Temple's bound for H₆⁵⁺ as a piece of the triangular lattice

Nuclei 1–6, each of charge 1, are fixed in the xy plane at (0,0), (1,1), (2,0), (2,2), (3,1) and (5,1), with x in units of 1.5 and y in units of 1.5√3. An electron in ℝ³, at distances r₁, …, r₆ from them, has H = −½Δ − 1/r₁ − … − 1/r₆ in atomic units. We enclose its ground energy E from a trial function's mean ⟨H⟩ and variance σ².

Bounds are rounded outwards (lower ones down, upper ones up), and gaps come from the printed numbers. Each basis's ⟨H⟩ and Eckart's numerator are rounded up, and ρ and Eckart's denominator down.

The point group is Cs, and no two sites are equivalent. The distances, which the sums use unrounded, are
site | to 1 | to 2 | to 3 | to 4 | to 5 | to 6 | others' charge/distance, summed | ⟨H⟩ in its 1s orbital
1 | 0 | 3 | 3 | 6 | 5.20 | 7.94 | 1.15 | −1.65
2 | 3 | 0 | 3 | 3 | 3 | 6 | 1.50 | −1.99
3 | 3 | 3 | 0 | 5.20 | 3 | 5.20 | 1.38 | −1.87
4 | 6 | 3 | 5.20 | 0 | 3 | 5.20 | 1.22 | −1.71
5 | 5.20 | 3 | 3 | 3 | 0 | 3 | 1.53 | −2.01
6 | 7.94 | 6 | 5.20 | 5.20 | 3 | 0 | 1.01 | −1.51

The ground state has no node, so the group leaves it unchanged, and all trial functions below are invariant too. If ρ is at most the next level of that symmetry, then ⟨(H−E)(H−ρ)⟩ ≥ 0, so E ≥ ⟨H⟩ − σ²/(ρ − ⟨H⟩) once ⟨H⟩ < ρ. Birman–Schwinger with N Sturmian shells on each of the 6 sites and a bounded tail certifies these floors under the first three such levels:
N | lowest | second | third | time
2 | −3.58 | −3.57 | −3.56 | 30 ms
4 | −2.33 | −2.18 | −2.13 | 40 ms
6 | −2.19 | −1.96 | −1.90 | 0.1 s
8 | −2.17 | −1.92 | −1.85 | 0.5 s
10 | −2.158 | −1.910 | −1.836 | 2.2 s
So take ρ = −1.91.

As a first trial function u, add up
2e^(−0.8r₁²);
2e^(−0.1r₂²) + 9e^(−0.8r₂²);
5e^(−0.8r₃²);
−e^(−0.1r₄²) + 3e^(−0.8r₄²);
3e^(−0.1r₅²) + 10e^(−0.8r₅²);
−e^(−0.1r₆²) + e^(−0.8r₆²).
With T = −½Δ and V = T − H, normalized u has ⟨T⟩ = 0.418, ⟨V⟩ = 2.476, ‖Tu‖² = 0.648, 2⟨Tu,Vu⟩ = 2.918 and ⟨V²⟩ = 6.931. So ⟨H⟩ is in [−2.058, −2.057] and σ² = ‖Hu‖² − ⟨H⟩² ≈ 0.648 − 2.918 + 6.931 − 4.233, from unrounded integrals, is at most 0.428, which gives E ≥ −2.058 − 0.428/0.147 ≥ −4.97.

Now give each site Gaussians with exponents 0.02×2.5ʲ, j = 0–31 for s, 1–10 for p, 1–6 for d and 2–4 for f, and keep their combinations of that symmetry; the interval integrals take 14 s. Temple uses the Ritz vector, and Lehmann's bound is Temple's maximized over the basis, which grows in j or in angular momentum, whichever gives the smaller σ². The split is the percentage of σ² within 0.12 of a site, from 0.12 to 1.2, and beyond 1.2 (uncertified).
basis | size | ⟨H⟩ | σ² ≤ | split | Temple | Lehmann | its gap/(−E)
s, j≤3 | 24 | −2.073 | 0.308 | 33/52/15 | −3.97 | −3.84 | 82%
s, j≤6 | 42 | −2.123 | 0.234 | 74/17/9 | −3.23 | −3.06 | 44%
s, j≤10 | 66 | −2.125 | 0.0767 | 54/18/28 | −2.49 | −2.44 | 15%
s, j≤15 | 96 | −2.125 | 0.0400 | 13/33/54 | −2.32 | −2.28 | 7.2%
sp, j≤15 | 216 | −2.1500 | 0.00716 | 56/14/30 | −2.180 | −2.179 | 1.3%
sp, j≤20 | 246 | −2.1500 | 0.00358 | 12/28/60 | −2.165 | −2.164 | 0.65%
spd, j≤20 | 354 | −2.15102 | 0.000763 | 55/20/25 | −2.1542 | −2.1537 | 0.12%
spd, j≤25 | 384 | −2.15102 | 0.000410 | 17/37/46 | −2.1528 | −2.1522 | 0.055%
spdf, j≤25 | 456 | −2.151067 | 0.000123 | 45/27/28 | −2.15158 | −2.15141 | 0.016%
spdf, j≤31 | 492 | −2.151067 | 8.43×10⁻⁵ | 19/39/42 | −2.15142 | −2.15126 | 0.0090%
In the last row Temple's bound is 8.43×10⁻⁵/0.241 ≈ 0.00035 under ⟨H⟩, and beats the Sturmian floor −2.158.

Raising the top exponent from 4.9 to 191 divides σ² by 3.1 and lifts Temple's bound by 0.74, while the unrounded ⟨H⟩ moves by 0.002. A missing cusp costs variance in proportion to (charge × ψ)² at the site. The best ψ has |ψ| = 0.069 at {1}, |ψ| = 0.34 at {2}, |ψ| = 0.22 at {3}, |ψ| = 0.11 at {4}, |ψ| = 0.35 at {5} and |ψ| = 0.026 at {6}, which, counting every site, predicts shares of 2%, 38%, 16%, 4%, 40% and <1%; within 0.12 of the sites, the row s, j≤6 has 2%, 37%, 14%, 4%, 43% and <1%.

Leaving out some of the 492 functions moves the two unrounded bounds as follows:
left out | ⟨H⟩ rises by | Lehmann falls by
j>10 | 7.4×10⁻⁶ | 0.15
exponents up to 0.05 | 3.8×10⁻⁷ | 9.2×10⁻⁶
p | 0.00095 | 0.016
d | 0.00087 | 0.0092
f | 3.9×10⁻⁵ | 0.00074
those on {1} | 0.00093 | 0.0015
those on {2} | 0.022 | 0.022
those on {3} | 0.0089 | 0.012
those on {4} | 0.0022 | 0.0060
those on {5} | 0.024 | 0.014
those on {6} | 0.00013 | 0.00064

The second level's floor from N = 4, −2.18, is under E itself and can't serve as ρ. With ρ = −1.96 from N = 6, Temple's last gap would be 0.00044 in place of 0.00035. Lehmann's method with two levels under ρ = −1.84 gives E ≥ −2.15121. Its floor for the second level of this symmetry, with the second Ritz value, puts that level in [−1.89889, −1.89842], which is [0.25217, 0.25279] above E. By Eckart's inequality, at most (⟨H⟩ − E)/(ρ − E) ≤ 0.00015/0.241 ≤ 0.00063 of the last Ritz vector's squared norm lies outside the true state. Altogether −2.15121 ≤ E ≤ −2.151067.